Which solvable potential comes closest to the tanh-regularized Coulomb potential?

In the continuum in three dimensions, H = −½∇² + V(r) in atomic units, with V(r) = −tanh(0.5r)/r. With n radial nodes, bound the levels (n = 0, ℓ = 3), (n = 1, ℓ = 2), (n = 2, ℓ = 1) and (n = 0, ℓ = 6) by pointwise comparison with solvable potentials. Errors, in brackets, are relative to the binding energy.

Bounds are rounded outwards (lower ones down, upper ones up). Errors and the gap come from the printed numbers; errors marked "under" are worst cases, rounded up.

Let U be V plus the centrifugal term. If U − W ≥ c everywhere, min–max puts each level above c plus W's level, and U − W ≤ c puts it below. Each c is proved in interval arithmetic, for rounded parameters. Only some of the forms tried are listed. On each side the last is the best, leaving aside any that barely improves on a simpler one. Errors are measured from the middle of the node count's interval.

For n = 0, ℓ = 3, U = −tanh(0.5r)/r + 6/r², and a validated node count gives −0.0312318 < E < −0.0312317.
- The Coulomb form, W = ½[s(s − 1)/r² − b/r], has the level ½[−b²/(2n + 2s)²]. With s = 4 and b = 2: W = 6/r² − 1/r and U − W ≥ 0, tightest at r = ∞. Adding ½[−(2/8)²] ≈ −0.0312500 gives E ≥ −0.031250 (0.058%).
- From below, the search found no gain from moving s away from 4 in the Coulomb form.
- The oscillator form, W = ½[s(s − 1)/r² + b²r²], has the level ½[b(4n + 2s + 1)]. With s = 4 and b = 0.011: W = 6/r² + 0.0000605r² and U − W ≤ −0.07419, tightest at r ≈ 20. Adding ½[0.011·9] ≈ 0.04950 gives E ≤ −0.0246 (21%).
- Kratzer, with s = 4.19 and b = 2.17: W = 6.68305/r² − 1.085/r and U − W ≤ 0.002645, tightest at r ≈ 16. Adding ½[−(2.17/8.38)²] ≈ −0.033528 gives E ≤ −0.03088 (1.1%).
The gap is 1.2%. This is how far the two best curves lie from U:
r | 7.9 | 12 | 17 | 24 | 32
probability inside r | 2% | 15% | 48% | 84% | 98%
Coulomb, below | 0.000094 | 0.000001 | 5×10⁻⁹ | 3×10⁻¹² | under 10⁻¹²
Kratzer, above | 0.002736 | 0.000304 | 0.000008 | 0.000289 | 0.000656

For n = 1, ℓ = 2, U = −tanh(0.5r)/r + 3/r², and a validated node count gives −0.030860 < E < −0.030859.
- Coulomb, with s = 3 and b = 2: W = 3/r² − 1/r and U − W ≥ 0, tightest at r = ∞. Adding ½[−(2/8)²] ≈ −0.031250 gives E ≥ −0.03125 (1.3%).
- Oscillator, with s = 3 and b = 0.00611: W = 3/r² + 0.00001866605r² and U − W ≤ −0.05013, tightest at r ≈ 30. Adding ½[0.00611·11] ≈ 0.03361 gives E ≤ −0.0165 (47%).
- Kratzer, with s = 3.25 and b = 2.15: W = 3.65625/r² − 1.075/r and U − W ≤ 0.00215, tightest at r ≈ 18. Adding ½[−(2.15/8.5)²] ≈ −0.03199 gives E ≤ −0.0298 (3.4%).

For n = 2, ℓ = 1, U = −tanh(0.5r)/r + 1/r², and a validated node count gives −0.02894 < E < −0.02893.
- Coulomb, with s = 2 and b = 2: W = 1/r² − 1/r and U − W ≥ 0, tightest at r = ∞. Adding ½[−(2/8)²] ≈ −0.03125 gives E ≥ −0.0313 (8.2%).
- Oscillator, with s = 2 and b = 0.0036: W = 1/r² + 0.00000648r² and U − W ≤ −0.03523, tightest at r ≈ 43. Adding ½[0.0036·13] ≈ 0.02340 gives E ≤ −0.0118 (59%).
- Kratzer, with s = 2.38 and b = 2.13: W = 1.6422/r² − 1.065/r and U − W ≤ 0.00165, tightest at r ≈ 20. Adding ½[−(2.13/8.76)²] ≈ −0.02956 gives E ≤ −0.0279 (3.6%).

For n = 0, ℓ = 6, U = −tanh(0.5r)/r + 21/r², and a validated node count gives −0.0102040817 < E < −0.0102040815.
- Coulomb, with s = 7 and b = 2: W = 21/r² − 1/r and U − W ≥ 0, tightest at r = ∞. Adding ½[−(2/14)²] ≈ −0.010204081633 gives E ≥ −0.01020408164 (under 2×10⁻⁶%).
- Oscillator, with s = 7 and b = 0.00242: W = 21/r² + 0.0000029282r² and U − W ≤ −0.02703, tightest at r ≈ 56. Adding ½[0.00242·15] ≈ 0.01815 gives E ≤ −0.0088 (14%).
- Kratzer, with s = 7.09 and b = 2.04: W = 21.58905/r² − 1.02/r and U − W ≤ 0.0001698, tightest at r ≈ 59. Adding ½[−(2.04/14.18)²] ≈ −0.0103485 gives E ≤ −0.010178 (0.26%).

By these comparisons, the step from (n = 0, ℓ = 3) up to (n = 1, ℓ = 2) is between −0.0004 and 0.0015, which leaves their order open.